Relaxation rate of a kinetically constrained spin chain

In equilibrium the sites of an infinite chain independently hold 0 or 1, with probabilities 2/5 and 3/5. Site i is redrawn at rate 1 in the surroundings 0·01, 0·11, 1·10, 1·11 (the dot is site i), and is frozen otherwise. Bound the generator's gap Δ.

All bounds are rounded outwards (lower ones down, upper ones up). The percentage width comes from the printed bounds.

Minus the generator is H = Σhᵢ, where hᵢ = g(1 − average over site i), and the rate g depends on the context, which is written with a dot for that site. A site with 11 on its right is always mobile, so that string can spread to free any site, and only constants are invariant.

On 2 free sites (in parentheses) between fixed ones, the nonzero blocks of H are
0(00,01)01 (and 1 more with this spectrum): [[3,−3], [−2,2]]/5, eigenvalues 0, 1
0(00,01,10,11)10 (and 1 more with this spectrum): [[3,0,−3,0], [0,3,0,−3], [−2,0,5,−3], [0,−2,−2,4]]/5, characteristic polynomial x(x − 1)(5x² − 10x + 3), eigenvalues 0, (5 − √10)/5, 1, (5 + √10)/5
0(00,01,10,11)11: [[6,−3,−3,0], [−2,5,0,−3], [−2,0,5,−3], [0,−2,−2,4]]/5, eigenvalues 0, 1 (×2), 2
1(00,01,11)01: [[3,−3,0], [−2,5,−3], [0,−2,2]]/5, characteristic polynomial x(25x² − 50x + 19), eigenvalues 0, (5 − √6)/5, (5 + √6)/5
1(01,10,11)10: [[3,0,−3], [0,3,−3], [−2,−2,4]]/5, eigenvalues 0, 3/5, 7/5

On 3 free sites, the slowest blocks of H are
0(000,001,011,100,101,111)01: [[3,−3,0,0,0,0], [−2,5,0,0,−3,0], [0,0,3,0,0,−3], [0,0,0,3,−3,0], [0,−2,0,−2,7,−3], [0,0,−2,0,−2,4]]/5, characteristic polynomial x(x − 1)(625x⁴ − 2500x³ + 3100x² − 1320x + 171), eigenvalues 0, 0.241, 0.435, 1, 1.27, …
0(000,001,010,011,101,110,111)10: [[3,0,−3,0,0,0,0], [0,6,0,−3,−3,0,0], [−2,0,5,−3,0,0,0], [0,−2,−2,7,0,0,−3], [0,−2,0,0,5,0,−3], [0,0,0,0,0,3,−3], [0,0,0,−2,−2,−2,6]]/5, characteristic polynomial x(x − 1)(3125x⁵ − 18750x⁴ + 40750x³ − 39000x² + 15645x − 2034), eigenvalues 0, 0.248, 0.546, 1, 1.34, …
1(000,001,010,011,100,101,110,111)11: [[6,−3,−3,0,0,0,0,0], [−2,5,0,−3,0,0,0,0], [−2,0,8,−3,0,0,−3,0], [0,−2,−2,7,0,0,0,−3], [0,0,0,0,3,−3,0,0], [0,0,0,0,−2,5,0,−3], [0,0,−2,0,0,0,5,−3], [0,0,0,−2,0,−2,−2,6]]/5, characteristic polynomial x(x − 1)(625x⁶ − 5000x⁵ + 15600x⁴ − 23980x³ + 18725x² − 6780x + 846), eigenvalues 0, 0.253, 0.596, 1, 1.31, …

Upper bounds. A test function Σₓe^(ikx)uₓ gives Δ ≤ f/S, its Dirichlet form over its variance, per site. Below, [w] is 1 where the string w occurs and 0 elsewhere. For u = [100100] at k = 2π/3, f sums probability × rate × |change|² over one direction of each move that contributes: 10010(1→0)01 0.00332 × 2/5 × 1; 10010(1→0)11 0.00498 × 2/5 × 1. S is the Fourier sum of the covariances at all distances, and both come from unrounded values. The best few distinct bounds from each length of string, with k the best multiple of π/2 or π/3 for each u:
u | mean | covariance at distance 0, 1, … | k | S | f | Δ ≤
[0] | 2/5 | 6/25 | 0 | 6/25 | 18/125 | 3/5
[00] | 4/25 | 84/625, 24/625 | 0 | 132/625 | 396/3125 | 3/5
[10] | 6/25 | 114/625, −36/625 | π | 186/625 | 342/3125 | 57/155
[100] | 12/125 | 0.0868, −144/15625, −144/15625 | π/2 | 1644/15625 | 108/3125 | 45/137
[110] | 18/125 | 0.123, −324/15625, −324/15625 | π | 1926/15625 | 702/15625 | 39/107
[0000] | 16/625 | 0.0249, 0.00958, 0.00344, 0.000983 | 0 | 20688/390625 | 2016/78125 | 210/431
[00000] | 32/3125 | 0.0101, 0.00399, 0.00153, 0.000551, … | 0 | 0.02260 | 0.01032 | 0.457
[100100] | 144/15625 | 0.00913, −0.0000849, −0.0000849, 0.000800, … | 2π/3 | 0.0111 | 0.00332 | 0.300
Optimizing u on 2, 3, 7, 9 sites (2, 4, 64, 256 parameters, 0.3 s) gives Δ ≤ 0.307, 0.157, 0.103, 0.0950 at k = π.

Lower bounds. Let εₘ be the least nonzero level of m consecutive terms with the worst fixed boundary. Terms more than 2 apart commute, so their products are ≥ 0, and ‖h‖ ≤ 1. Squaring the block and adding its translates, as Knabe did, then gives Δ ≥ (mεₘ − 2²)/(m − 2), which no length below makes positive. More flexibly, a semidefinite program makes Σᵢⱼhᵢhⱼ/(m − |i − j|) − γΣhᵢ/m + Y⊗1 − 1⊗Y ≥ 0 on the block, where Y acts on the excited states of m − 1 terms, within each class of strings that they connect. Over all translates Y cancels and only distant products are missing, so H² ≥ γH and Δ ≥ γ.
m | largest matrix | εₘ ≥ | that boundary | unknowns in Y | γ | seconds
3 | 8 | 0.2412 | 0…01 | 26 | fails (≈ −0.29) | 0.04
4 | 16 | 0.1414 | 0…01 | 131 | fails (≈ −0.033) | 0.06
5 | 32 | 0.1027 | 1…01 | 576 | 0.0421 | 0.4
6 | 64 | 0.0926 | 1…01 | 2422 | 0.0627 | 4
7 | 128 | 0.0868 | 0…01 | – | not run | 0.07
8 | 256 | 0.0833 | 1…01 | – | not run | 0.3

What mattered at m = 5. Each version of that inequality is limited by a worst block state (uncertified), whose products at distance 0, 1, … add up to about the best γ, in units of its energy. With Y = 0 it has 5, 25, 23, 38, 9% of its energy on successive terms, whereas Y forces equal shares.
version | % of its energy in the leading contexts | products by distance | γ
Y = 0 | 1·10: 40, 0·01: 33, 0·11: 22, 1·11: 5 | 1.000, −0.593, −0.691, 0.017, 0.001 | none
no products beyond distance 2 | 0·11: 31, 1·11: 27, 0·01: 25, 1·10: 17 | 1.000, −0.478, −0.654 | none
full | 0·11: 35, 1·11: 26, 0·01: 22, 1·10: 17 | 1.0000, −0.4643, −0.5680, 0.0593, 0.0151 | 0.0421

So 0.0627 ≤ Δ ≤ 0.0950, a width of 34% of the upper bound.